An electron in a layer with an electric field and a magnetic field: hypervirial bounds

In effective atomic units, H = −½ d²/dz² + 0.02z + 0.00125z² acts in the 1D continuum region 0 < z < 10, with ψ = 0 on both walls. The electric force is 0.02, towards the left wall. A magnetic field B = 0.05 lies in the plane of the walls, and the momentum along them centres its parabola at z = 0. Use moments of the density to locate E, the lowest level, and its force on the wall at z = R = 10, meaning −∂E/∂R at fixed potential.

Bounds, including intermediate ones, are rounded outwards (lower ones down, upper ones up), and the e at which the search starts is rounded down. Gaps come from the printed numbers.

With z = 10x and e = 200E, u = ψ obeys −u″ + Qu = eu, where Q = 40x + 25x². Let ∫u² dx = 1 and w = u′(1)². For g(0) = 0, the commutator with g∂ + ∂g gives ⟨Dg⟩ = g(1)w, where Dg = ½g‴ + 2(e − Q)g′ − Q′g. So
  g = x: w = 2e − 120⟨x⟩ − 100⟨x²⟩
  g = x²: w = 4e⟨x⟩ − 200⟨x²⟩ − 150⟨x³⟩
  g = x³: w = 6e⟨x²⟩ + 3 − 280⟨x³⟩ − 200⟨x⁴⟩
  g = x⁴: w = 8e⟨x³⟩ + 12⟨x⟩ − 360⟨x⁴⟩ − 250⟨x⁵⟩
  g = x⁵: w = 10e⟨x⁴⟩ + 30⟨x²⟩ − 440⟨x⁵⟩ − 300⟨x⁶⟩
  g = x⁶: w = 12e⟨x⁵⟩ + 60⟨x³⟩ − 520⟨x⁶⟩ − 350⟨x⁷⟩
  g = x⁷: w = 14e⟨x⁶⟩ + 105⟨x⁴⟩ − 600⟨x⁷⟩ − 400⟨x⁸⟩
  g = x⁸: w = 16e⟨x⁷⟩ + 168⟨x⁵⟩ − 680⟨x⁸⟩ − 450⟨x⁹⟩
If Dg > 0 inside and g(1) ≤ 0, the two sides have opposite signs, so no level has that e. Dg is linear in e, so checking two energies excludes all between. The windows below are placed knowing the levels, from local-energy bounds.

Since 0.02z + 0.00125z² ≥ 0, and the lowest level without it is at least 0.04934, E ≥ 0.04934. The search therefore starts at e = 9.

g = 3x − 21x² + 36x³ − 20x⁴ has g(1) = −2 and
  Dg = e(6 − 84x + 216x² − 160x³) + 108 − 600x + 3900x² − 6930x³ + 5000x⁵.
At e = 9 that is 162 − 1356x + 5844x² − 8370x³ + 5000x⁵, which stays above 30 on 0 < x < 1, coming closest near x = 0.63.
At e = 24 that is 252 − 2616x + 9084x² − 10770x³ + 5000x⁵, which stays above 2.3 on 0 < x < 1, coming closest near x = 0.25.
This excludes 9 ≤ e ≤ 24.

g = 7x − 12x² − 111x³ + 366x⁴ − 404x⁵ + 153x⁶ has g(1) = −1 and
  Dg = e(14 − 48x − 666x² + 2928x³ − 4040x⁴ + 1836x⁵) − 333 + 3552x − 10420x² + 42060x³ − 109560x⁴ + 86260x⁵ + 41640x⁶ − 53550x⁷.
At e = 24 that is 3 + 2400x − 26404x² + 112332x³ − 206520x⁴ + 130324x⁵ + 41640x⁶ − 53550x⁷, which stays above 2.9 on 0 < x < 1, coming closest near x = 0.
At e = 28 that is 59 + 2208x − 29068x² + 124044x³ − 222680x⁴ + 137668x⁵ + 41640x⁶ − 53550x⁷, which stays above 2.1 on 0 < x < 1, coming closest near x = 0.59.
This excludes 24 ≤ e ≤ 28.

g = x − 112x² + 684x³ − 1305x⁴ + 446x⁵ + 1365x⁶ − 1612x⁷ + 533x⁸ has g(1) = 0 and
  Dg = e(2 − 448x + 4104x² − 10440x³ + 4460x⁴ + 16380x⁵ − 22568x⁶ + 8528x⁷) + 2052 − 15780x + 35680x² − 92820x³ + 163740x⁴ + 219554x⁵ − 843600x⁶ + 489450x⁷ + 282360x⁸ − 239850x⁹.
At e = 42 that is 2136 − 34596x + 208048x² − 531300x³ + 351060x⁴ + 907514x⁵ − 1791456x⁶ + 847626x⁷ + 282360x⁸ − 239850x⁹, which stays above 2.7 on 0 < x < 1, coming closest near x = 0.49.
At e = 49 that is 2150 − 37732x + 236776x² − 604380x³ + 382280x⁴ + 1022174x⁵ − 1949432x⁶ + 907322x⁷ + 282360x⁸ − 239850x⁹, which stays above 1.1 on 0 < x < 1, coming closest near x = 0.76.
This excludes 42 ≤ e ≤ 49.

Local-energy bounds show that the lowest level is the only one between e = 28 and 42, with the next Δ ≈ 35.5 higher. For each degree of g, linear programs extend chains of excluded windows inwards from those two values until the steps become small, each aimed part of the way to the known level and checked exactly. On what is left, any g with g(1) = 1 puts w between the extremes of Dg.
degree | new windows | e ≥ | e ≤ | gap/Δ | w ≥ | w ≤ | seconds
4 | 0 | 28 | 42 | 0.39 | 0 | 12 | 0.05
6 | 1 | 28 | 42 | 0.39 | 0.0 | 7.3 | 0.08
8 | 9 | 29.6 | 35.5 | 0.17 | 0.0 | 4.2 | 0.2
10 | 12 | 32.64 | 33.12 | 0.014 | 2.51 | 2.85 | 0.3
12 | 11 | 32.816 | 32.853 | 0.0010 | 2.709 | 2.744 | 0.4
14 | 12 | 32.8312 | 32.8369 | 1.6e-4 | 2.7276 | 2.7328 | 0.6
16 | 13 | 32.83432 | 32.83497 | 1.8e-5 | 2.73070 | 2.73113 | 0.8
The best of these give 0.1641716 ≤ E ≤ 0.1641749, and the force w/(2R³) = w/2000 lies between 0.00136535 and 0.00136557.

The eigenfunction has e ≈ 32.835, ⟨x⟩ ≈ 0.3815 and ⟨x²⟩ ≈ 0.1716 (uncertified), so the first relation reads w ≈ 65.670 − 45.780 − 17.160 ≈ 2.73.